Three Coulomb attractions of strengths 2, 6 and 3 between masses 1, 2 and 2

In the 3D continuum (ħ = 1), three particles with masses 1, 2 and 2 have
H = p₁²/2 + p₂²/4 + p₃²/4 − 2/r₁₂ − 6/r₁₃ − 3/r₂₃.
E is the bottom of the spectrum at zero total momentum, with no exchange symmetry imposed.

Final and intermediate bounds are rounded outwards (lower ones down, upper ones up), with their coefficients rounded in the safe direction and the minima after the result to the nearest. Gaps come from the printed bounds.

1. Pairs. If the momentum k is conjugate to a separation r, then ak² − g/r is a hydrogen atom, so at least −g²/(4a). A sum of such terms is at least the sum of their minima. If each particle splits its kinetic energy equally among its pairs, they get a = 3/8, 3/8, 1/4, and E ≥ −(4/(3/8) + 36/(3/8) + 9/(1/4))/4 = −107/3 ≥ −35.67.

2. Pairs at zero total momentum. Each of these momenta is conjugate to its pair's separation, and is squared using p₁ + p₂ + p₃ = 0:
k₁₂ = 0.46p₁ − 0.54p₂, k₁₂² = 0.46p₁² + 0.54p₂² − 0.2484p₃²
k₁₃ = 2p₁/3 − p₃/3, k₁₃² = 2p₁²/3 − 2p₂²/9 + p₃²/3
k₂₃ = 3p₂/4 − p₃/4, k₂₃² = −3p₁²/16 + 3p₂²/4 + p₃²/4
The kinetic energy is at least 0.252k₁₂² + 0.674k₁₃² + 0.351k₂₃², term by term:
p₁²: 0.46·0.252 + (2/3)·0.674 − (3/16)·0.351 ≤ 1/2
p₂²: 0.54·0.252 − (2/9)·0.674 + (3/4)·0.351 ≤ 1/4
p₃²: −0.2484·0.252 + (1/3)·0.674 + (1/4)·0.351 ≤ 1/4
So E ≥ −(4/0.252 + 36/0.674 + 9/0.351)/4 ≥ −23.74.

3. Local energy. The positive ψ = exp(−4r₁₂/3 − 4r₁₃ − 3r₂₃) cancels every 1/r, and by Barta's inequality E is at least the least value of
Hψ/ψ = −4/3 − 12 − 9/2 − (16/3)·cos θ₁ − 2·cos θ₂ − 6·cos θ₃,
where θᵢ is the triangle's angle at i. With unit vectors eᵢ along the opposite sides, taken round the triangle, Σ wᵢ cos θᵢ = w₁w₂w₃(Σ 1/wᵢ² − |Σ eᵢ/wᵢ|²)/2. Here that vector's length is at least 1/2 − 1/6 − 3/16 ≥ 0, so the cosine terms are largest on a line with particle 2 in the middle, where they give 6 + 16/3 − 2 = 28/3. So E ≥ −27.17.

4. A trial state. Any state's mean energy bounds E from above. Put r₁₂ = x + y, r₁₃ = x + z, r₂₃ = y + z, with volume r₁₂r₁₃r₂₃ dx dy dz. For the weight exp(−αx − βy − γz), let Π = αβγ. In units of 1/Π³, the overlap (the integral of 1) is 2(α + β + γ)(αβ + αγ + βγ) − 4Π, and the integral of 1/r₁₂ is 2α²β² + (α + β + γ)Π. By parts, ψ = e^(−F) has ⟨p²⟩ = ⟨∇²F⟩/2. Take ψ = exp(−3r₁₂/2 − 7r₁₃/2 − 3r₂₃).
ψ² has (α, β, γ) = (10, 9, 13), Π = 1170 and overlap 2·32·337 − 4·1170 = 16888. 1/r₁₂ gives 2·90² + 37440 = 53640, 1/r₁₃ gives 2·130² + 37440 = 71240 and 1/r₂₃ gives 2·117² + 37440 = 64818.
Then p₁² gives (3/2)·53640 + (7/2)·71240 = 329800, p₂² gives (3/2)·53640 + 3·64818 = 274914 and p₃² gives (7/2)·71240 + 3·64818 = 443794. The kinetic energy is (1/2)·329800 + (1/4)·274914 + (1/4)·443794 = 344577 and the net attraction is 2·53640 + 6·71240 + 3·64818 = 729174.
Multiplying the exponents by λ gives ⟨H⟩ ≤ 20.404λ² − 43.177λ. At λ ≈ 1.058, E ≤ −43.177²/(4·20.404) ≤ −22.84.

Result: −23.74 ≤ E ≤ −22.84. Relative to the trial state's total binding, 22.84, the gaps are 56.2% (equal shares), 3.9% (tuned shares) and 19.0% (local energy). A large basis gives −22.88 (uncertified), 0.86 above the lower bound and 0.04 below the upper.

Since ⟨k²⟩ ≥ ⟨1/r⟩², step 2 also shows that the true ground state has Σ a(⟨1/r⟩ − g/(2a))² ≤ 23.74 − 22.84 = 0.9. Hence
⟨1/r₁₂⟩ lies within √(0.9/0.252) of 2/(2·0.252), so between 2.07 and 5.86; the trial state has 3.36.
⟨1/r₁₃⟩ lies within √(0.9/0.674) of 6/(2·0.674), so between 3.29 and 5.61; the trial state has 4.46.
⟨1/r₂₃⟩ lies within √(0.9/0.351) of 3/(2·0.351), so between 2.67 and 5.88; the trial state has 4.06.

Second case. Three particles with masses 1, 2 and 2 have
H = p₁²/2 + p₂²/4 + p₃²/4 − 3/r₁₂ − 3/r₁₃ − 2/r₂₃.

1. Pairs. If each particle splits its kinetic energy equally among its pairs, they get a = 3/8, 3/8, 1/4, and E ≥ −(2·9/(3/8) + 4/(1/4))/4 = −16.

2. Pairs at zero total momentum.
k₁₂ = 0.57p₁ − 0.43p₂, k₁₂² = 0.57p₁² + 0.43p₂² − 0.2451p₃²
k₁₃ = 0.57p₁ − 0.43p₃, k₁₃² = 0.57p₁² − 0.2451p₂² + 0.43p₃²
k₂₃ = p₂/2 − p₃/2, k₂₃² = −p₁²/4 + p₂²/2 + p₃²/2
The kinetic energy is at least 0.507k₁₂² + 0.507k₁₃² + 0.312k₂₃², term by term:
p₁²: 0.57·0.507 + 0.57·0.507 − (1/4)·0.312 ≤ 1/2
p₂²: 0.43·0.507 − 0.2451·0.507 + (1/2)·0.312 ≤ 1/4
p₃²: −0.2451·0.507 + 0.43·0.507 + (1/2)·0.312 ≤ 1/4
So E ≥ −(2·9/0.507 + 4/0.312)/4 = −6125/507 ≥ −12.081.

3. Local energy. The positive ψ = exp(−2r₁₂ − 2r₁₃ − 2r₂₃) cancels every 1/r, and by Barta's inequality E is at least the least value of
Hψ/ψ = −3 − 3 − 2 − 4·cos θ₁ − 2·cos θ₂ − 2·cos θ₃,
where θᵢ is the triangle's angle at i. Dropping the square leaves (4·2/2 + 4·2/2 + 2·2/4)/2 = 9/2. So E ≥ −12.5.

4. A trial state. Take ψ = exp(−2r₁₂ − 2r₁₃ − 5r₂₃/2).
ψ² has (α, β, γ) = (8, 9, 9), Π = 648 and overlap 2·26·225 − 4·648 = 9108. 1/r₁₂ gives 2·72² + 16848 = 27216, 1/r₁₃ gives 2·72² + 16848 = 27216 and 1/r₂₃ gives 2·81² + 16848 = 29970.
Then p₁² gives 2·27216 + 2·27216 = 108864, p₂² gives 2·27216 + (5/2)·29970 = 129357 and p₃² gives 2·27216 + (5/2)·29970 = 129357. The kinetic energy is (1/2)·108864 + (1/4)·129357 + (1/4)·129357 = 238221/2 and the net attraction is 3·27216 + 3·27216 + 2·29970 = 223236.
Multiplying the exponents by λ gives ⟨H⟩ ≤ 13.0776λ² − 24.5098λ. At λ ≈ 0.9371, E ≤ −24.5098²/(4·13.0776) ≤ −11.483.

Result: −12.081 ≤ E ≤ −11.483. Relative to the trial state's total binding, 11.483, the gaps are 39.3% (equal shares), 5.2% (tuned shares) and 8.9% (local energy). A large basis gives −11.502 (uncertified).

In the trial state at λ = 0.9371, ⟨p₁²⟩ ≈ 10.4962, ⟨p₂²⟩ ≈ 12.4721 and ⟨p₃²⟩ ≈ 12.4721. The pair terms of step 2 then average:
12: 0.507·8.28893 − 3·2.80019 ≈ −4.198, against the minimum −4.438
13: 0.507·8.28893 − 3·2.80019 ≈ −4.198, against the minimum −4.438
23: 0.312·9.84805 − 2·3.08354 ≈ −3.094, against the minimum −3.205

Third case. Three particles with masses 1, 2 and 2 have
H = p₁²/2 + p₂²/4 + p₃²/4 − 4/r₁₂ − 4/r₁₃ − 3/r₂₃.

1. Pairs. If each particle splits its kinetic energy equally among its pairs, they get a = 3/8, 3/8, 1/4, and E ≥ −(2·16/(3/8) + 9/(1/4))/4 = −91/3 ≥ −30.34.

2. Pairs at zero total momentum.
k₁₂ = 0.6p₁ − 0.4p₂, k₁₂² = 0.6p₁² + 0.4p₂² − 0.24p₃²
k₁₃ = 0.6p₁ − 0.4p₃, k₁₃² = 0.6p₁² − 0.24p₂² + 0.4p₃²
k₂₃ = p₂/2 − p₃/2, k₂₃² = −p₁²/4 + p₂²/2 + p₃²/2
The kinetic energy is at least 0.488k₁₂² + 0.488k₁₃² + 0.343k₂₃², term by term:
p₁²: 0.6·0.488 + 0.6·0.488 − (1/4)·0.343 ≤ 1/2
p₂²: 0.4·0.488 − 0.24·0.488 + (1/2)·0.343 ≤ 1/4
p₃²: −0.24·0.488 + 0.4·0.488 + (1/2)·0.343 ≤ 1/4
So E ≥ −(2·16/0.488 + 9/0.343)/4 ≥ −22.96.

3. Local energy. The positive ψ = exp(−8r₁₂/3 − 8r₁₃/3 − 3r₂₃) cancels every 1/r, and by Barta's inequality E is at least the least value of
Hψ/ψ = −16/3 − 16/3 − 9/2 − (64/9)·cos θ₁ − 4·cos θ₂ − 4·cos θ₃,
where θᵢ is the triangle's angle at i. Dropping the square leaves ((64/9)·4/4 + (64/9)·4/4 + 4·4/(64/9))/2 = 593/72. So E ≥ −23.41.

4. A trial state. Take ψ = exp(−3r₁₂/2 − 3r₁₃/2 − 2r₂₃).
ψ² has (α, β, γ) = (6, 7, 7), Π = 294 and overlap 2·20·133 − 4·294 = 4144. 1/r₁₂ gives 2·42² + 5880 = 9408, 1/r₁₃ gives 2·42² + 5880 = 9408 and 1/r₂₃ gives 2·49² + 5880 = 10682.
Then p₁² gives (3/2)·9408 + (3/2)·9408 = 28224, p₂² gives (3/2)·9408 + 2·10682 = 35476 and p₃² gives (3/2)·9408 + 2·10682 = 35476. The kinetic energy is (1/2)·28224 + (1/4)·35476 + (1/4)·35476 = 31850 and the net attraction is 4·9408 + 4·9408 + 3·10682 = 107310.
Multiplying the exponents by λ gives ⟨H⟩ ≤ 7.6859λ² − 25.895λ. At λ ≈ 1.685, E ≤ −25.895²/(4·7.6859) ≤ −21.81.

Result: −22.96 ≤ E ≤ −21.81. Relative to the trial state's total binding, 21.81, the gaps are 39.1% (equal shares), 5.3% (tuned shares) and 7.3% (local energy). A large basis gives −21.84 (uncertified).

In the trial state at λ = 1.685, ⟨p₁²⟩ ≈ 19.337, ⟨p₂²⟩ ≈ 24.306 and ⟨p₃²⟩ ≈ 24.306. The pair terms of step 2 then average:
12: 0.488·15.491 − 4·3.8254 ≈ −7.74, against the minimum −8.20
13: 0.488·15.491 − 4·3.8254 ≈ −7.74, against the minimum −8.20
23: 0.343·19.472 − 3·4.3434 ≈ −6.35, against the minimum −6.56